Hydrogen near a hard hyperbolic hollow

Let r₁ and r₂ be the distances from z = −2 and z = 2 on the axis. An electron is kept to r₁ − r₂ > 1, with ψ = 0 on the boundary and H = −½∇² − 1/r₂, in atomic units. Enclose E, the lowest level with L_z = 0, in the 3D continuum.

Bounds are rounded outwards (lower ones down, upper ones up), as are the least and greatest ratios before they are added. Gaps come from the printed numbers.

Removing the wall gives E ≥ −1/2.

With ξ, η = (r₁ ± r₂)/4 and ψ = f(ξ)g(η), 2r₁r₂(H − ε)ψ/ψ = α(ξ) + β(η), where
  αf = (1 − ξ²)f″ − 2ξf′ − (8εξ² + 4ξ)f,
  βg = (η² − 1)g″ + 2ηg′ + (8εη² − 4η)g.
For positive f and g that vanish at the wall, min α + min β ≥ 0 proves E ≥ ε, and max α + max β ≤ 0 proves E ≤ ε, since (H − ε)ψ/ψ then has one sign (Barta). Write ε = −p²/8. Put t = (ξ − 1)/(ξ + 1) in f and η = 1 − 0.75t in g, with derivatives in t from now on. The form f = e^(−pξ)(ξ + 1)^σ u(t), with σ = 2/p − 1, keeps α bounded. When a quotient's numerator and denominator are expanded in t^j(1 − t)^(n − j), it is a weighted mean of the ratios of their coefficients.

At p = 1.79:
  32041αu = −(32041t − 64082t² + 32041t³)u″ − (32041 − 285977.56t + 24523t²)u′ + (85446.3481 − 441t)u,
  u = 1,
  α = (85446.3481 − 441t)/32041,
  with ratios 85446.3481/32041 ≈ 2.6668, 85005.3481/32041 ≈ 2.6530.
  48βg = −(128t − 48t²)g″ − (128 − 96t)g′ − (345.7968 − 374.6952t + 86.5107t²)g, and a finite β needs g″(1) = −(2/5)g′(1),
  g = (1 − t)(49 − 35t + 20t² − 5t³ + t⁴) = 49 − 84t + 55t² − 25t³ + 6t⁴ − t⁵,
  β = (−6192.0432 + 4990.9528t − 5101.2923t² + 4730.7625t³ − 2509.4868t⁴ + 807.2487t⁵ − 86.5107t⁶)/[48(49 − 35t + 20t² − 5t³ + t⁴)],
  with ratios −6192.0432/2352 ≈ −2.6327, −32161.3064/12432 ≈ −2.5870, −73027.1763/27840 ≈ −2.6231, −89605.7427/33840 ≈ −2.6479, −61896.0731/23568 ≈ −2.6263, −22622.1018/8928 ≈ −2.5338, −3360.369/1440 ≈ −2.3336.
Since 2.653 − 2.648 > 0, E ≥ −0.4006.

At p = 1.76:
  242αu = −(242t − 484t² + 242t³)u″ − (242 − 2121.68t + 176t²)u′ + (600.4592 − 4.5t)u,
  u = 1,
  α = (600.4592 − 4.5t)/242,
  with ratios 600.4592/242 ≈ 2.4812, 595.9592/242 ≈ 2.4626.
  1875βg = −(5000t − 1875t²)g″ − (5000 − 3750t)g′ − (13308 − 14337t + 3267t²)g,
  g = (1 − t)(33 − 24t + 14t² − 4t³ + t⁴) = 33 − 57t + 38t² − 18t³ + 5t⁴ − t⁵,
  β = (−154164 + 103763t − 89461t² + 76108t³ − 60144t⁴ + 27405t⁵ − 3267t⁶)/[1875(33 − 24t + 14t² − 4t³ + t⁴)],
  with ratios −154164/61875 ≈ −2.4915, −821221/326250 ≈ −2.5172, −1883106/729375 ≈ −2.5818, −2327386/885000 ≈ −2.6298, −1643416/615000 ≈ −2.6722, −628572/232500 ≈ −2.7035, −99760/37500 ≈ −2.6603.
Since 2.482 − 2.491 < 0, E ≤ −0.3872.

Polynomials fitted to flatten α and β do better, and are checked exactly. Numerical solutions guide the fits and each ε. The ranges are taken at ε ≈ E, and gaps are relative to the free level's binding 1/2.
degree | range of α | range of β | lower | upper | relative gap | seconds
2 | 2.1e-5 | 5.4 | −0.74 | −0.05 | 1.4 | 0.2
3 | 1.6e-6 | 0.40 | −0.432 | −0.375 | 0.11 | 0.1
4 | 1.3e-7 | 0.18 | −0.410 | −0.384 | 0.052 | 0.2
6 | 1.6e-9 | 0.0021 | −0.39462 | −0.39435 | 5.4e-4 | 0.1
8 | 3.2e-11 | 3.2e-5 | −0.3944877 | −0.3944836 | 8.2e-6 | 0.2
11 | 1.5e-13 | 6.9e-8 | −0.3944856736 | −0.3944856649 | 1.7e-8 | 0.2
α and β approach the separation constants 2.581 and −2.581 (uncertified).

Scaling the wall and both foci together:
nucleus's z | lower | upper
1.4 | −0.28798 | −0.28797
1.8 | −0.36568 | −0.36567
2 | −0.39449 | −0.39448
2.8 | −0.46078 | −0.46077